Energy bounds for the spin-½ Heisenberg–XX chain with Thue–Morse bonds

An infinite chain has spins Sₙ of length ½ (ħ = 1). A bond of type A adds 0.5 Sₙ·Sₙ₊₁ to H, and one of type B adds SˣₙSˣₙ₊₁ + SʸₙSʸₙ₊₁. The letters are those of the infinite word that A → AB, B → BA generates. Bound the ground-state energy per site, e.

Bounds are rounded outwards (lower ones down, upper ones up). Gaps come from the printed bounds.

The word begins ABBABAABBAABABBABAABABBA. The letter counts transform by [[1, 1], [1, 1]], with leading eigenvalue 2, so A and B have frequencies 1/2 and 1/2. Counting longer words in the substituted ones gives theirs likewise. Share each term equally among the windows of three spins that hold it. H is the sum of the windows' operators, so e is at least the mean of their lowest levels.

bonds | frequency | operator | lowest level
AA | 1/6 | 0.25 S₁·S₂ + 0.25 S₂·S₃ | −0.25
AB | 1/3 | 0.25 S₁·S₂ + 0.5 (Sˣ₂Sˣ₃ + Sʸ₂Sʸ₃) | −0.3004
BA | 1/3 | 0.5 (Sˣ₁Sˣ₂ + Sʸ₁Sʸ₂) + 0.25 S₂·S₃ | −0.3004
BB | 1/6 | 0.5 (Sˣ₁Sˣ₂ + Sʸ₁Sʸ₂) + 0.5 (Sˣ₂Sˣ₃ + Sʸ₂Sʸ₃) | −√2/4 ≈ −0.3536

So e ≥ −0.3009.

On five spins equal shares give −0.2903. Shares may depend on the word, if they still add up along the chain. These optimized and rounded ones do better:

bonds | frequency | operator | lowest level
AABA | 1/12 | 0.1 S₁·S₂ + 0.2 S₂·S₃ + 0.4 (Sˣ₃Sˣ₄ + Sʸ₃Sʸ₄) + 0.1 S₄·S₅ | −0.3189
AABB | 1/12 | 0.1 S₁·S₂ + 0.2 S₂·S₃ + 0.35 (Sˣ₃Sˣ₄ + Sʸ₃Sʸ₄) + 0.15 (Sˣ₄Sˣ₅ + Sʸ₄Sʸ₅) | −0.3047
ABAA | 1/12 | 0.1 S₁·S₂ + 0.4 (Sˣ₂Sˣ₃ + Sʸ₂Sʸ₃) + 0.2 S₃·S₄ + 0.1 S₄·S₅ | −0.3189
ABAB | 1/12 | 0.1 S₁·S₂ + 0.4 (Sˣ₂Sˣ₃ + Sʸ₂Sʸ₃) + 0.15 S₃·S₄ + 0.1 (Sˣ₄Sˣ₅ + Sʸ₄Sʸ₅) | −0.2841
ABBA | 1/6 | 0.1 S₁·S₂ + 0.4 (Sˣ₂Sˣ₃ + Sʸ₂Sʸ₃) + 0.4 (Sˣ₃Sˣ₄ + Sʸ₃Sʸ₄) + 0.1 S₄·S₅ | −0.3578
BAAB | 1/6 | 0.1 (Sˣ₁Sˣ₂ + Sʸ₁Sʸ₂) + 0.1 S₂·S₃ + 0.1 S₃·S₄ + 0.1 (Sˣ₄Sˣ₅ + Sʸ₄Sʸ₅) | −0.1587
BABA | 1/12 | 0.1 (Sˣ₁Sˣ₂ + Sʸ₁Sʸ₂) + 0.15 S₂·S₃ + 0.4 (Sˣ₃Sˣ₄ + Sʸ₃Sʸ₄) + 0.1 S₄·S₅ | −0.2841
BABB | 1/12 | 0.1 (Sˣ₁Sˣ₂ + Sʸ₁Sʸ₂) + 0.15 S₂·S₃ + 0.35 (Sˣ₃Sˣ₄ + Sʸ₃Sʸ₄) + 0.15 (Sˣ₄Sˣ₅ + Sʸ₄Sʸ₅) | −0.2695
BBAA | 1/12 | 0.15 (Sˣ₁Sˣ₂ + Sʸ₁Sʸ₂) + 0.35 (Sˣ₂Sˣ₃ + Sʸ₂Sʸ₃) + 0.2 S₃·S₄ + 0.1 S₄·S₅ | −0.3047
BBAB | 1/12 | 0.15 (Sˣ₁Sˣ₂ + Sʸ₁Sʸ₂) + 0.35 (Sˣ₂Sˣ₃ + Sʸ₂Sʸ₃) + 0.15 S₃·S₄ + 0.1 (Sˣ₄Sˣ₅ + Sʸ₄Sʸ₅) | −0.2695

So e ≥ −0.2823.

From above, cut the chain into blocks in symmetrized ground states, so that cut bonds average to zero. For example, open blocks have ground energies −0.375 for A, −0.500 for B, −0.925 for AAB, −0.873 for ABA, −0.995 for ABB and −1.046 for BAB. Optimized cuts give e ≤ −0.218 for blocks of up to 2 spins, −0.240 for 4, −0.253 for 6, −0.255 for 8, −0.259 for 10, −0.260 for 12 and −0.261 for 14. With up to six, the main blocks are ABABB (50% of the spins), BAABB (25%) and ABBAB (12%). After 10 substitutions A and B become blocks of 1024 and 1024 spins that tile the chain with the frequencies of A and B. On them, matrix-product states of bond dimension 16 have energies of at most −274.47 and −274.40, so the mean energy over the mean length gives e ≤ −0.268.

In the optimized lower bounds below, each window may pass to the next any operator on their common spins, which can beat the shares printed above. A gap is the distance to −0.268, as a fraction of |e| ≈ 0.268.

spins | words | equal shares | gap | optimized | gap | time
3 | 4 | −0.3009 | 12% | −0.3009 | 12% | 0.1 s
4 | 6 | −0.321 | 20% | −0.299 | 12% | 0.4 s
5 | 10 | −0.2903 | 8.3% | −0.282 | 5.2% | 1 s
6 | 12 | −0.299 | 12% | −0.282 | 5.2% | 2 s

Hence −0.282 ≤ e ≤ −0.268. The lower bound comes from the optimized windows of five spins in this table, by a separate certificate that is not printed.